Building Bazley's bound for ¹A₁, ³A₁ and ³B₂ in HeH₅⁵⁺ (centred trigonal bipyramid, R = 2 bohr)

Two electrons move in the continuum around fixed nuclei: H(2) and H(3) are the poles of a trigonal bipyramid and He, H(4) and H(5) its equator, all at a distance R from H(1) at its centre, where R = 2. In atomic units Ĥ = h₁ + h₂ + 1/r₁₂, with h = −∇²/2 − 1/r_H(1) − 1/r_H(2) − 1/r_H(3) − 2/r_He − 1/r_H(4) − 1/r_H(5). Energies omit the nuclear repulsion, 4·1/2 + 2/2 + 4·1/2.828 + 2·2/2.828 + 1/3.464 + 2·2/3.464 + 1/4 ≈ 7.522. The point group is C2v, with H(1) at (0, 0, −0.29), H(2) at (0, 2.00, −0.29), He at (0, 0, 1.71) and H(4) at (1.73, 0, −1.29) and the others placed by symmetry. In each of the sectors ¹A₁ (totally symmetric), ³A₁ and ³B₂ (transforming like y), the levels are E₀ ≤ E₁ ≤ …, with each multiplet counted once. Which configurations carry the lower bound on E₀?

Bounds are rounded outwards (lower ones down, upper ones up). Gaps and percentages come from the printed numbers.

The states of h below −1.26 are counted by the eigenvalues above 1 of its Birman–Schwinger kernel. Expanding that in 1710 Sturmians, with a bound on the rest, shows that eigenvalue number 23 is at most 0.976, so there are only 22: 10×a₁ + 5×b₂ + 5×b₁ + 2×a₂. Gaussian orbitals |i⟩ approximate those, and b₁ + b₂ + a₁ more allow for correlation. Bounds on their residuals prove h ≥ Σ eᵢ|i⟩⟨i| − 1.26(1 − P), where P projects on all 25. These are the main ones used below, with their radius about the centre of charge, their mean inverse distance from each kind of centre (which shows where they sit) and their e:

orbital | √⟨r²⟩ | ⟨1/r_H(1)⟩ | ⟨1/r_H(2)⟩ | ⟨1/r_He⟩ | ⟨1/r_H(4)⟩ | e
1a₁ | 1.71 | 0.64 | 0.39 | 1.76 | 0.32 | −3.867
2a₁ | 1.52 | 1.09 | 0.49 | 0.74 | 0.49 | −3.278
1b₂ | 2.00 | 0.59 | 0.70 | 0.43 | 0.38 | −2.699
3a₁ | 2.2 | 0.59 | 0.43 | 0.45 | 0.64 | −2.348
4a₁ | 2.3 | 0.70 | 0.69 | 0.39 | 0.36 | −2.278
2b₂ | 2.5 | 0.45 | 0.43 | 0.57 | 0.32 | −1.975
6a₁ | 3.2 | 0.41 | 0.30 | 0.61 | 0.28 | −1.720
3b₂ | 3.0 | 0.47 | 0.48 | 0.35 | 0.33 | −1.578
7a₁ | 3.0 | 0.42 | 0.35 | 0.42 | 0.39 | −1.541
4b₂ | 3.3 | 0.37 | 0.40 | 0.33 | 0.34 | −1.524

Without repulsion a configuration has its bare energy, the sum of its e. A state with an electron outside P is only known to lie above −3.867 − 1.26 = −5.127, a ceiling on every bound from these orbitals. Bazley's projection restores part of the repulsion: by Cauchy–Schwarz, 1/r₁₂ is at least the operator that is (Q r₁₂ Q)⁻¹ on a set Q of configurations and 0 elsewhere, so that replacement lowers every level. A bound is set either by an eigenvalue of the matrix inside Q or by something left outside. Q starts from the lowest configuration. Each later step adds the lowest one outside if that holds the bound down, and otherwise the one that gains most at that step. The first few give a certificate: with their bare energies D on a diagonal and a rounded matrix M ≥ Q r₁₂ Q, completing squares in D + M⁻¹ − x leaves as many negative ones as there are eigenvalues below x. That is done with the exact M⁻¹ and shown rounded, without terms under 0.0005, and rounding M and x can leave it a little below the table's row for the same configurations. The conclusions use each table's last row, and not these short certificates.

¹A₁ has 11·12/2 (a₁⊗a₁) + 6·7/2 (b₂⊗b₂) + 6·7/2 (b₁⊗b₁) + 2·3/2 (a₂⊗a₂) = 111 configurations. From above, 128 correlated Gaussians give −6.9073, which leaves 0.8267 to recover from bare (1a₁)².

added to Q | its bare energy | bound set by | E₀ ≥ | recovered
(1a₁)² | −3.867 − 3.867 = −7.734 | 1a₁ 2a₁ | −7.145 | 71.2%
1a₁ 2a₁ | −3.867 − 3.278 = −7.145 | Q's matrix | −6.994 | 89.5%
(2a₁)² | −3.278 − 3.278 = −6.556 | Q's matrix | −6.986 | 90.5%
1a₁ 6a₁ | −3.867 − 1.720 = −5.587 | Q's matrix | −6.978 | 91.4%
1a₁ 4a₁ | −3.867 − 2.278 = −6.145 | Q's matrix | −6.973 | 92.1%
2a₁ 4a₁ | −3.278 − 2.278 = −5.556 | Q's matrix | −6.972 | 92.2%
2a₁ 3a₁ | −3.278 − 2.348 = −5.626 | Q's matrix | −6.970 | 92.4%
all 111 |  | Q's matrix | −6.952 | 94.6%

For the first three, with x = −6.987:

rows of M | rows of M⁻¹, to four decimals | diagonal of D + M⁻¹ − x
1.311  −0.433  0.248 | 0.8367  0.1771  −0.0817 | 0.0897
−0.433  1.918  −0.277 | 0.1771  0.5698  0.0587 | 0.4118
0.248  −0.277  1.940 | −0.0817  0.0587  0.5343 | 0.9653

The quadratic form is about 0.965(v₃ − 0.085v₁ + 0.061v₂)² + 0.408(v₂ + 0.446v₁)² + 0.0016v₁². Outside Q nothing is below 1a₁ 3a₁ at −6.215, so E₀ ≥ −6.987, against the table's −6.986.

³A₁ has 11·10/2 (a₁⊗a₁) + 6·5/2 (b₂⊗b₂) + 6·5/2 (b₁⊗b₁) + 2·1/2 (a₂⊗a₂) = 86 configurations. From above, 256 correlated Gaussians give −6.6938, which leaves 0.4512 to recover from bare 1a₁ 2a₁.

added to Q | its bare energy | bound set by | E₀ ≥ | recovered
1a₁ 2a₁ | −3.867 − 3.278 = −7.145 | Q's matrix | −6.731 | 91.8%
1a₁ 3a₁ | −3.867 − 2.348 = −6.215 | Q's matrix | −6.725 | 93.1%
2a₁ 3a₁ | −3.278 − 2.348 = −5.626 | Q's matrix | −6.721 | 94.0%
2a₁ 6a₁ | −3.278 − 1.720 = −4.998 | Q's matrix | −6.718 | 94.6%
1a₁ 4a₁ | −3.867 − 2.278 = −6.145 | Q's matrix | −6.715 | 95.3%
2a₁ 4a₁ | −3.278 − 2.278 = −5.556 | Q's matrix | −6.714 | 95.5%
2a₁ 7a₁ | −3.278 − 1.541 = −4.819 | Q's matrix | −6.713 | 95.7%
all 86 |  | Q's matrix | −6.706 | 97.3%

For the first three, with x = −6.723:

rows of M | rows of M⁻¹, to four decimals | diagonal of D + M⁻¹ − x
2.42  −0.42  0.29 | 0.4277  0.0557  −0.0400 | 0.0057
−0.42  3.00  −0.31 | 0.0557  0.3446  0.0340 | 0.8526
0.29  −0.31  2.67 | −0.0400  0.0340  0.3828 | 1.4798

The quadratic form is about 1.480(v₃ − 0.027v₁ + 0.023v₂)² + 0.852(v₂ + 0.067v₁)² + 0.0008v₁². Outside Q nothing is below 1a₁ 4a₁ at −6.145, so E₀ ≥ −6.723, against the table's −6.721.

³B₂ has 11·6 (a₁⊗b₂) + 6·2 (b₁⊗a₂) = 78 configurations. From above, 256 correlated Gaussians give −6.1508, which leaves 0.4152 to recover from bare 1a₁ 1b₂.

added to Q | its bare energy | bound set by | E₀ ≥ | recovered
1a₁ 1b₂ | −3.867 − 2.699 = −6.566 | Q's matrix | −6.184 | 92.0%
1a₁ 2b₂ | −3.867 − 1.975 = −5.842 | Q's matrix | −6.180 | 93.0%
1b₂ 4a₁ | −2.699 − 2.278 = −4.977 | Q's matrix | −6.176 | 93.9%
1a₁ 3b₂ | −3.867 − 1.578 = −5.445 | Q's matrix | −6.173 | 94.7%
2a₁ 2b₂ | −3.278 − 1.975 = −5.253 | Q's matrix | −6.171 | 95.1%
1a₁ 4b₂ | −3.867 − 1.524 = −5.391 | Q's matrix | −6.169 | 95.6%
4a₁ 3b₂ | −2.278 − 1.578 = −3.856 | Q's matrix | −6.168 | 95.9%
all 78 |  | Q's matrix | −6.162 | 97.3%

For the first three, with x = −6.179:

rows of M | rows of M⁻¹, to four decimals | diagonal of D + M⁻¹ − x
2.63  −0.39  −0.33 | 0.3938  0.0605  0.0370 | 0.0068
−0.39  2.51  0.05 | 0.0605  0.4078  −0.0001 | 0.7448
−0.33  0.05  3.43 | 0.0370  −0.0001  0.2951 | 1.4971

The quadratic form is about 1.497(v₃ + 0.025v₁)² + 0.745(v₂ + 0.081v₁)² + 0.0010v₁². Outside Q nothing is below 2a₁ 1b₂ at −5.977, so E₀ ≥ −6.179, against the table's −6.176.

Taking out of the full Q every configuration with an orbital of one symmetry lowers the bounds by:

orbitals | ¹A₁ | ³A₁ | ³B₂
a₁ | 0.782 (to bare (1a₁)²) | 0.439 (to bare 1a₁ 2a₁) | 0.404 (to bare 1a₁ 1b₂)
b₂ | 0.006 | 0.001 | 0.404 (to bare 1a₁ 1b₂)
b₁ | 0.005 | 0.001 | 0.001
a₂ | under 0.001 | under 0.001 | 0.001

The full bounds took 35 s. In the vector that attains each (uncertified), the slack comes from the projected repulsion and from replacing h by e. Those two parts reach from the unrounded bound up to that vector's own true energy, and so need not add up to the gap to the Gaussians' upper bound. That gap is also given relative to the ionization energy (the ion's ground energy, from a separate trial function, less this level's upper bound: −3.865 + 6.907 = 3.042 for ¹A₁, −3.865 + 6.693 = 2.828 for ³A₁, −3.865 + 6.150 = 2.285 for ³B₂).

sector | leading weights | true − projected repulsion | ⟨h₁ + h₂⟩ − bare | gap
¹A₁ | (1a₁)² 0.800, 1a₁ 2a₁ 0.178, (2a₁)² 0.014 | 0.7091 − 0.6466 = 0.0625 | 0.0036 | 0.0447 (1.5%)
³A₁ | 1a₁ 2a₁ 0.989, 1a₁ 3a₁ 0.0057, 1a₁ 4a₁ 0.0020 | 0.4375 − 0.4271 = 0.0104 | 0.0033 | 0.0122 (0.43%)
³B₂ | 1a₁ 1b₂ 0.987, 1a₁ 2b₂ 0.0078, 1a₁ 3b₂ 0.0014 | 0.4005 − 0.3919 = 0.0086 | 0.0040 | 0.0112 (0.49%)